Hydrogen in a spherical cavity: hypervirial bounds

In atomic units, H = −½∇² − 1/r acts in the 3D continuum region r < 10, with ψ = 0 at r = 10. Use moments of the density to locate E, the lowest level with ℓ = 2, and its force on the wall at r = R = 10, meaning −∂E/∂R at fixed potential. Levels are counted within that sector.

Bounds, including intermediate ones, are rounded outwards (lower ones down, upper ones up), and the e at which the search starts is rounded down. Gaps come from the printed numbers.

With r = 10x and e = 200E, u = r × (radial function) obeys −u″ + Qu = eu, where Q = 6/x² − 20/x. Let ∫u² dx = 1 and w = u′(1)². For g(0) = 0, the commutator with g∂ + ∂g gives ⟨Dg⟩ = g(1)w, where Dg = ½g‴ + 2(e − Q)g′ − Q′g. So
  g = x: w = 2e + 20⟨1/x⟩
  g = x²: w = 4e⟨x⟩ − 12⟨1/x⟩ + 60
  g = x³: w = 6e⟨x²⟩ − 21 + 100⟨x⟩
  g = x⁴: w = 8e⟨x³⟩ − 24⟨x⟩ + 140⟨x²⟩
  g = x⁵: w = 10e⟨x⁴⟩ − 18⟨x²⟩ + 180⟨x³⟩
  g = x⁶: w = 12e⟨x⁵⟩ + 220⟨x⁴⟩
  g = x⁷: w = 14e⟨x⁶⟩ + 33⟨x⁴⟩ + 260⟨x⁵⟩
  g = x⁸: w = 16e⟨x⁷⟩ + 84⟨x⁵⟩ + 300⟨x⁶⟩
If Dg > 0 inside and g(1) ≤ 0, the two sides have opposite signs, so no level has that e. Dg is linear in e, so checking two energies excludes all between. The windows below are placed knowing the levels, from local-energy bounds.

Removing the wall at r = 10 lowers every level, to the Coulomb level n = 2 + 1 = 3, so E ≥ −1²/(2·3²) ≥ −0.05556. The search therefore starts at e = −12.

g = x + x² − 6x³ + 7x⁵ − 3x⁶ has g(1) = 0 and
  x·Dg = e(2x + 4x² − 36x³ + 70x⁵ − 36x⁶) + 8 + 186x − 600x² − 126x³ + 1260x⁴ − 660x⁵.
At e = −12 that is 8 + 162x − 648x² + 306x³ + 1260x⁴ − 1500x⁵ + 432x⁶, which stays above 3.6 on 0 < x < 1, coming closest near x = 0.53.
At e = −9 that is 8 + 168x − 636x² + 198x³ + 1260x⁴ − 1290x⁵ + 324x⁶, which stays above 0.26 on 0 < x < 1, coming closest near x = 0.56.
This excludes −12 ≤ e ≤ −9.

g = x − 8x² + 54x³ − 168x⁴ + 238x⁵ − 156x⁶ + 39x⁷ has g(1) = 0 and
  x·Dg = e(2x − 32x² + 324x³ − 1344x⁴ + 2380x⁵ − 1872x⁶ + 546x⁷) + 116 − 1614x + 9432x² − 27804x³ + 42840x⁴ − 33033x⁵ + 10140x⁶.
At e = −9 that is 116 − 1632x + 9720x² − 30720x³ + 54936x⁴ − 54453x⁵ + 26988x⁶ − 4914x⁷, which stays above 3 on 0 < x < 1, coming closest near x = 0.29.
At e = −5 that is 116 − 1624x + 9592x² − 29424x³ + 49560x⁴ − 44933x⁵ + 19500x⁶ − 2730x⁷, which stays above 0.67 on 0 < x < 1, coming closest near x = 0.52.
This excludes −9 ≤ e ≤ −5.

g = x − 7x² + 126x³ − 1000x⁴ + 3014x⁵ − 4184x⁶ + 2731x⁷ − 681x⁸ has g(1) = 0 and
  x·Dg = e(2x − 28x² + 756x³ − 8000x⁴ + 30140x⁵ − 50208x⁶ + 38234x⁷ − 10896x⁸) + 104 − 3066x + 36600x² − 194252x³ + 542520x⁴ − 830357x⁵ + 652856x⁶ − 204300x⁷.
At e = 11 that is 104 − 3044x + 36292x² − 185936x³ + 454520x⁴ − 498817x⁵ + 100568x⁶ + 216274x⁷ − 119856x⁸, which stays above 2.9 on 0 < x < 1, coming closest near x = 0.74.
At e = 15 that is 104 − 3036x + 36180x² − 182912x³ + 422520x⁴ − 378257x⁵ − 100264x⁶ + 369210x⁷ − 163440x⁸, which stays above 0.23 on 0 < x < 1, coming closest near x = 0.37.
This excludes 11 ≤ e ≤ 15.

Local-energy bounds show that the lowest level is the only one between e = −5 and 11, with the next Δ ≈ 41.9 higher. For each degree of g, linear programs extend chains of excluded windows inwards from those two values until the steps become small, each aimed part of the way to the known level and checked exactly. On what is left, any g with g(1) = 1 puts w between the extremes of Dg.
degree | new windows | e ≥ | e ≤ | gap/Δ | w ≥ | w ≤ | seconds
4 | 0 | −5 | 11 | 0.38 | 26 | 62 | 0.06
6 | 0 | −5 | 11 | 0.38 | 26 | 62 | 0.09
8 | 14 | −2.2 | 2.5 | 0.11 | 32.7 | 42.8 | 0.4
10 | 16 | −1.50 | −1.37 | 0.0031 | 34.18 | 34.47 | 0.5
12 | 13 | −1.424 | −1.413 | 2.6e-4 | 34.351 | 34.375 | 0.6
14 | 12 | −1.41870 | −1.41830 | 9.5e-6 | 34.36218 | 34.36304 | 0.7
The best of these give −0.0070935 ≤ E ≤ −0.0070915, and the force w/(2R³) = w/2000 lies between 0.01718109 and 0.01718152.

The eigenfunction has e ≈ −1.42, ⟨1/x⟩ ≈ 1.860, ⟨x⟩ ≈ 0.5847 and ⟨x²⟩ ≈ 0.3652 (uncertified), so the first relation reads w ≈ −2.84 + 37.20 ≈ 34.4.